Testing nine moments of four fermion modes

The c are fermion operators, and n = c†c. Does any state have these means?
  (a) ⟨n₁⟩ = 0.55, ⟨n₃⟩ = 0.5, ⟨n₁n₂⟩ = 0.05, ⟨n₁n₄⟩ = 0, ⟨n₃n₄⟩ = 0.45, ⟨c†₁c₃⟩ = 0.25, ⟨n₁c†₂c₄⟩ = 0.3, ⟨n₄c†₁c₃⟩ = 0.1, ⟨c†₁c†₄c₃c₂⟩ = 0.1
  (b) ⟨n₁⟩ = 0.15, ⟨n₃⟩ = 0.9, ⟨n₁n₂⟩ = 0.05, ⟨n₁n₄⟩ = 0.05, ⟨n₃n₄⟩ = 0.8, ⟨c†₁c₃⟩ = 0.25, ⟨n₁c†₂c₄⟩ = −0.05, ⟨n₄c†₁c₃⟩ = 0.2, ⟨c†₁c†₄c₃c₂⟩ = 0.05
  (c) ⟨n₁⟩ = 0.54, ⟨n₃⟩ = 0.54, ⟨n₁n₂⟩ = 0.2, ⟨n₁n₄⟩ = 0.2, ⟨n₃n₄⟩ = 0.06, ⟨c†₁c₃⟩ = 0.5, ⟨n₁c†₂c₄⟩ = 0.2, ⟨n₄c†₁c₃⟩ = 0.1, ⟨c†₁c†₄c₃c₂⟩ = −0.4
  (d) ⟨n₁⟩ = 0.3, ⟨n₃⟩ = 0.3, ⟨n₁n₂⟩ = 0.05, ⟨n₁n₄⟩ = 0.2, ⟨n₃n₄⟩ = 0.2, ⟨c†₁c₃⟩ = −0.25, ⟨n₁c†₂c₄⟩ = −0.1, ⟨n₄c†₁c₃⟩ = −0.2, ⟨c†₁c†₄c₃c₂⟩ = −0.1

(a) For A = x₁·c†₂c₁ + x₂·c†₄c₁ + x₃·c†₄c₃ with real x, every state has ⟨A†A⟩ = xᵀMx ≥ 0 (the G condition). Here Mᵢⱼ is the real part of ⟨Oᵢ†Oⱼ⟩, for the operators O in A. The given means are real, so the adjoint of each operator has the same mean:
  M₁₁ = ⟨n₁⟩ − ⟨n₁n₂⟩; M₁₂ = −⟨n₁c†₂c₄⟩; M₁₃ = ⟨c†₁c†₄c₃c₂⟩
  M₂₂ = ⟨n₁⟩ − ⟨n₁n₄⟩; M₂₃ = ⟨c†₁c₃⟩ − ⟨n₄c†₁c₃⟩
  M₃₃ = ⟨n₃⟩ − ⟨n₃n₄⟩
With the given numbers, M = [[0.5, −0.3, 0.1], [−0.3, 0.55, 0.15], [0.1, 0.15, 0.05]]. No principal 2 × 2 minor is negative. Completing squares,
  20xᵀMx = (2x₁ + 3x₂ + x₃)² + 6(x₁ − 2x₂)² − 22x₂².

The squared forms are independent, so a negative coefficient makes xᵀMx negative for some x, and no state has these means. For example, A = c†₂c₁ + c†₄c₁ − 2c†₄c₃ demands 2⟨n₁⟩ + 4⟨n₃⟩ − 4⟨c†₁c₃⟩ − ⟨n₁n₂⟩ − ⟨n₁n₄⟩ − 4⟨n₃n₄⟩ − 2⟨n₁c†₂c₄⟩ + 4⟨n₄c†₁c₃⟩ − 4⟨c†₁c†₄c₃c₂⟩ ≥ 0, but 2·0.55 + 4·0.5 − 4·0.25 − 0.05 − 4·0.45 − 2·0.3 + 4·0.1 − 4·0.1 = −0.35.

(b) With the given numbers, M = [[0.1, 0.05, 0.05], [0.05, 0.1, 0.05], [0.05, 0.05, 0.1]]. Completing squares,
  20xᵀMx = (1/2)(2x₁ + x₂ + x₃)² + (1/6)(3x₂ + x₃)² + (4/3)x₃².

No square has a negative coefficient, which proves nothing by itself. But the means are those of −|1100⟩ + |1010⟩ + |1001⟩ + |0110⟩ + 4|0011⟩ (created in the order of the modes), of squared norm 20.

(c) With the given numbers, M = [[0.34, −0.2, −0.4], [−0.2, 0.34, 0.4], [−0.4, 0.4, 0.48]]. Completing squares,
  50xᵀMx = (2/3)(−5x₁ + 5x₂ + 6x₃)² + (1/3)(x₁ + 20x₂)² − 133x₂².

No state has these means: A = c†₂c₁ − c†₄c₁ + c†₄c₃ demands 2⟨n₁⟩ + ⟨n₃⟩ − 2⟨c†₁c₃⟩ − ⟨n₁n₂⟩ − ⟨n₁n₄⟩ − ⟨n₃n₄⟩ + 2⟨n₁c†₂c₄⟩ + 2⟨n₄c†₁c₃⟩ + 2⟨c†₁c†₄c₃c₂⟩ ≥ 0, but 2·0.54 + 0.54 − 2·0.5 − 0.2 − 0.2 − 0.06 + 2·0.2 + 2·0.1 + 2·(−0.4) = −0.04.

(d) With the given numbers, M = [[0.25, 0.1, −0.1], [0.1, 0.1, −0.05], [−0.1, −0.05, 0.1]]. Completing squares,
  20xᵀMx = (1/2)(2x₁ + 2x₂ − x₃)² + (1/3)(3x₁ − x₃)² + (7/6)x₃².

The means pass, and are those of |1100⟩ + |1010⟩ − 2|1001⟩ + |0110⟩ + 3|0101⟩ + 2|0011⟩, of squared norm 20.